Rotational levels of ²⁷Al³²S⁻ up to J = 80

For the ¹Σ⁺ state of ²⁷Al³²S⁻, let ρ = r/(2.109 Å) > 0 be the scaled bond length and z = 1 − 1/ρ. At rotational quantum number J, in cm⁻¹,

H_J = 0.259(−d²/dρ² + J(J + 1)/ρ²) + V, V = 312400z² − 298000z³ − 327000z⁴ − 248000z⁵ + 11000000z⁶.

The constant B = 0.259 belongs to the reduced mass 14.633 u. V was fitted to CCSD(T)/def2-TZVPPD energies from 1.88 to 2.45 Å (rms error 2 cm⁻¹ about its unrounded minimum) and made to keep a single well outside that range; the rounded numbers define H_J.

Bound the lowest eigenvalue E(J) for J ≤ 80, and the rotational constant B₀ = 0.259⟨1/ρ²⟩ of the J = 0 state. All claims are about this model, not about experiment.

Bounds, including the coefficients of linear ones, the range of B₀'s percentage change and any figure marked "at least", are rounded outwards (lower ones down, upper ones up). Gaps and percentages come from the printed numbers.

By Sturm's theorem V ≥ 254100z² for all z < 1. The right side is Kratzer's potential, 254100/ρ² − 508200/ρ + 254100. Its 1/ρ² term joins the centrifugal one, leaving a Coulomb problem at any J. With g = 254100/0.259 = 981081.081 and n = ½ + √(g + (J + ½)²),

E(J) ≥ 254100·(1 − g/n²).

At J = 0, n = 990.995498 and E ≥ 256.4; at J = 80, n = 994.261204 and E ≥ 1921.1. The curve 255000(z − 0.0004)² − 1, also under V and with its own g = 984555.985, gives a lower bound β on the next level when n is raised by 1.

Trial functions ρ^p exp(−bρ) have rational moments. For J = 0 take p = 1096.7 and b = 1095, so that (2193.4 − k)⟨zᵏ⁺¹⟩ = (3.4 − 2k)⟨zᵏ⟩ + k⟨zᵏ⁻¹⟩ and ⟨z⟩ = 0.00155, ⟨z²⟩ = 0.000457111, ⟨z³⟩ = 1.29×10⁻⁶, ⟨z⁴⟩ = 6.25×10⁻⁷, ⟨z⁵⟩ = 1.04×10⁻⁹ and ⟨z⁶⟩ = 1.42×10⁻⁹. The kinetic energy is 0.259·1095²/2192.4 = 141.647 and ⟨V⟩ = 142.801 − 0.384 − 0.204 − 0.0003 + 0.016. The sum ε, rounded up below, is an upper bound, and with the variance σ² Temple's lower bound is ε − σ²/(β − ε).

J | Kratzer's bound | p | b | ε | σ² | β | Temple's bound
0 | 256.4 | 1096.7 | 1095 | 283.88 | 50.9 | 767.6 | 283.77
20 | 364.9 | 1096.1 | 1094 | 392.33 | 51.0 | 875.8 | 392.22
40 | 679.8 | 1095.2 | 1092 | 706.93 | 51.1 | 1189.4 | 706.81
60 | 1199.3 | 1095.05 | 1090 | 1226.41 | 51.1 | 1707 | 1226.29
80 | 1921.1 | 1091.6 | 1084 | 1948.68 | 51.6 | 2426.1 | 1948.56

At J = 80 the gap between the bounds, relative to the rotational energy 1665, is 1.7% with Kratzer's curve (200 ms) and 0.0072% with Temple's (60 ms, given β). Mixing in the powers ρ^(p−2) to ρ^(p+2) gives [1948.646943, 1948.646969], or 1.6×10⁻⁶% (6 ms, given β, p and b), and with ρ^(p−4) to ρ^(p+4) the gap is 6.0×10⁻⁸% (7 ms). Those nine functions give 283.845709 ≤ E(0) ≤ 283.845710, 392.296850 ≤ E(20) ≤ 392.296851, 706.891262 ≤ E(40) ≤ 706.891263, 1226.369577 ≤ E(60) ≤ 1226.369578 and 1948.646965 ≤ E(80) ≤ 1948.646966.

H_J is linear in λ = J(J + 1), so E is a minimum of linear functions and concave in λ. It lies above the chord from λ = 0 to 6480, and below the line given by the J = 0 trial function, whose ⟨1/ρ²⟩ is 2190²/(2193.4·2192.4). For all 81 values of J at once,

283.845 + 0.256913λ ≤ E(J) ≤ 283.88 + 0.258316λ.

At J = 40 (λ = 1640) this reads 705.18232 ≤ E ≤ 707.51824. The chord loses 1.7 there, against 27 for Kratzer's curve.

B₀ is the slope at λ = 0, so it lies between the slopes of the chords on either side. The operator is just as well defined for the unphysical λ = ±¼. Thirteen functions give E ≥ 283.781132894 at λ = −¼, E ≤ 283.845709743 at 0 and E ≥ 283.910286563 at ¼, so 0.25830728 ≤ B₀ ≤ 0.25830740. Zero-point motion thus changes the rotational constant of ²⁷Al³²S⁻ by −0.2675% to −0.2674%. Dunham's first-order estimate, with ω = 2√(0.259·312400) and a₁ = −298000/312400 − 2, is B + 3B²(1 + a₁)/ω = 0.25830882, too high by at least 1.4×10⁻⁶.

Concavity also makes the rigid rotor E(0) + B₀λ an upper bound. Its certified excess, beside the usual centrifugal estimate (0.259²/312400)λ², is:

J | excess | estimate
20 | [0.037915, 0.037968] | 0.0378780
40 | [0.57838, 0.57859] | 0.577532
60 | [2.88077, 2.88122] | 2.87641
80 | [9.02991, 9.03070] | 9.0165

At J = 80 the estimate is too low by at least 0.013.

Gaps and ratios use the printed bounds unless stated. Intermediate decimals and uncertified values are each rounded from full precision.